Counting the levels of a power-law potential

In the continuum in three dimensions, H = −∇² + V(r) (ħ = 1, mass ½), with V(r) = r^(5/4). For E = 9, 7 and 5, limit the number N(ℓ) of levels below E with angular momentum ℓ, and the total Σ(2ℓ + 1)N(ℓ).

Limits and their constants are rounded outwards to the digits shown (lower ones down, upper ones up), before being turned into whole counts. The tables' limits and the percentages come from the printed numbers.

In t = ln r, N(ℓ) counts the levels of −d²/dt² − q below −λ², where λ = ℓ + ½ and q = r²(E − V). At E = 9, q = 9r² − r^(13/4), which peaks at r ≈ 3.9 and vanishes at 5.80. As q ≤ 53.55 ≤ 7.5², only ℓ ≤ 6 can count (Hardy). Each nodal interval needs its own share of ∫q₊^p dt, where q₊ = max(q, 0) (Bargmann for p = 1, otherwise Glaser–Martin–Grosse–Thirring):
∫q₊ dt ≈ 58.214, times 1/2, gives N ≤ 29.11/λ
∫q₊² dt ≈ 2097.9, times 3/16, gives N ≤ 393.4/λ³
∫q₊⁴ dt ≈ 4145440, times 945/8192, gives N ≤ 478300/λ⁷
∫√q₊ dt ≈ 12.309, times 2/π, gives N ≤ 7.84, as V is monotonic (Calogero–Cohn)
Solvable wells in t, with y ∝ r^b, give both limits. Morse's c + A(2y − y²) has ⌈(√A − √(λ² − c))/|b| − ½⌉ levels. A negative count means none. Interval arithmetic proves:
(a) Aimed at ℓ = 0, y = (r/3.9)² allows q ≥ 53(2y − y²), so N ≥ ⌈3.140 − λ/2⌉.
(b) Aimed at ℓ = 0, y = (r/3.9)^(3/2) allows q ≤ 55(2y − y²), so N ≤ ⌈4.445 − 2λ/3⌉.
The table has the three integral limits that depend on λ, which are to be rounded down, and the lettered ones, which are to be rounded up. Then come the range that all the limits prove, Calogero and Cohn's included, and the true N from a validated node count.
ℓ | p=1 | p=2 | p=4 | (a) | (b) | proved | N
0 | 58.3 | 3150 | 61300000 | 2.89 | 4.12 | 3–5 | 4
1 | 19.5 | 117 | 28000 | 2.39 | 3.45 | 3–4 | 3
2 | 11.7 | 25.2 | 784 | 1.89 | 2.78 | 2–3 | 3
3 | 8.32 | 9.18 | 74.4 | 1.39 | 2.12 | 2–3 | 2
4 | 6.47 | 4.32 | 12.9 | 0.89 | 1.45 | 1–2 | 2
5 | 5.30 | 2.37 | 3.15 | 0.39 | 0.78 | 1 | 1
6 | 4.48 | 1.44 | 0.98 | −0.11 | 0.12 | 0 | 0
The total, 71, is bracketed by 3 + 9 + 10 + 14 + 9 + 11 = 56 and 5 + 12 + 15 + 21 + 18 + 11 = 82. For ℓ ≤ 6, Bargmann alone allows 387, and all the integrals 170. Numerically, as λ rises from ½, N drops at λ ≈ 0.83, 2.73, 4.59 and 6.41. These have Σλ ≈ 14.56 and Σλ³ ≈ 381.0, which are 50% and 97% of their Lieb–Thirring limits, 29.11 and 393.4.

At E = 7, q = 7r² − r^(13/4), which peaks at r ≈ 3.2 and vanishes at 4.74. As q ≤ 27.86 ≤ 5.5², only ℓ ≤ 4 can count. The integrals are about 30.287, 567.84, 303720 and 8.8785, so N ≤ 15.15/λ, 106.5/λ³, 35040/λ⁷ and 5.66.
(a) Aimed at ℓ = 3, y = (r/3.2)² allows q ≥ −0.16 + 28(2y − y²), so N ≥ ⌈2.145 − √(λ² + 0.16)/2⌉.
(b) Aimed at ℓ = 0, y = (r/3.3)² allows q ≥ 27(2y − y²), so N ≥ ⌈2.098 − λ/2⌉.
(c) Aimed at ℓ = 0, y = (r/3.2)^(3/2) allows q ≤ 28(2y − y²), so N ≤ ⌈3.028 − 2λ/3⌉.
ℓ | p=1 | p=2 | p=4 | (a) | (b) | (c) | proved | N
0 | 30.3 | 852 | 4490000 | 1.82 | 1.84 | 2.70 | 2–3 | 3
1 | 10.1 | 31.6 | 2060 | 1.36 | 1.34 | 2.03 | 2–3 | 2
2 | 6.06 | 6.82 | 57.5 | 0.87 | 0.84 | 1.37 | 1–2 | 2
3 | 4.33 | 2.49 | 5.45 | 0.38 | 0.34 | 0.70 | 1 | 1
4 | 3.37 | 1.17 | 0.94 | −0.12 | −0.16 | 0.03 | 0 | 0
The total, 26, is bracketed by 2 + 6 + 5 + 7 = 20 and 3 + 9 + 10 + 7 = 29.

At E = 5, q = 5r² − r^(13/4), which peaks at r ≈ 2.5 and vanishes at 3.62. As q ≤ 11.62 ≤ 3.5², only ℓ ≤ 2 can count. The integrals are about 12.628, 98.710, 9177.8 and 5.7329, so N ≤ 6.314/λ, 18.51/λ³, 1059/λ⁷ and 3.65.
(a) Aimed at ℓ = 0, y = (r/2.5)² allows q ≥ 11(2y − y²), so N ≥ ⌈1.158 − λ/2⌉.
(b) Aimed at ℓ = 0, y = (r/2.5)^(3/2) allows q ≤ 12(2y − y²), so N ≤ ⌈1.810 − 2λ/3⌉.
ℓ | p=1 | p=2 | p=4 | (a) | (b) | proved | N
0 | 12.7 | 149 | 136000 | 0.90 | 1.48 | 1–2 | 2
1 | 4.21 | 5.49 | 61.99 | 0.40 | 0.81 | 1 | 1
2 | 2.53 | 1.19 | 1.74 | −0.10 | 0.15 | 0–1 | 1
The total, 10, is bracketed by 1 + 3 = 4 and 2 + 3 + 5 = 10.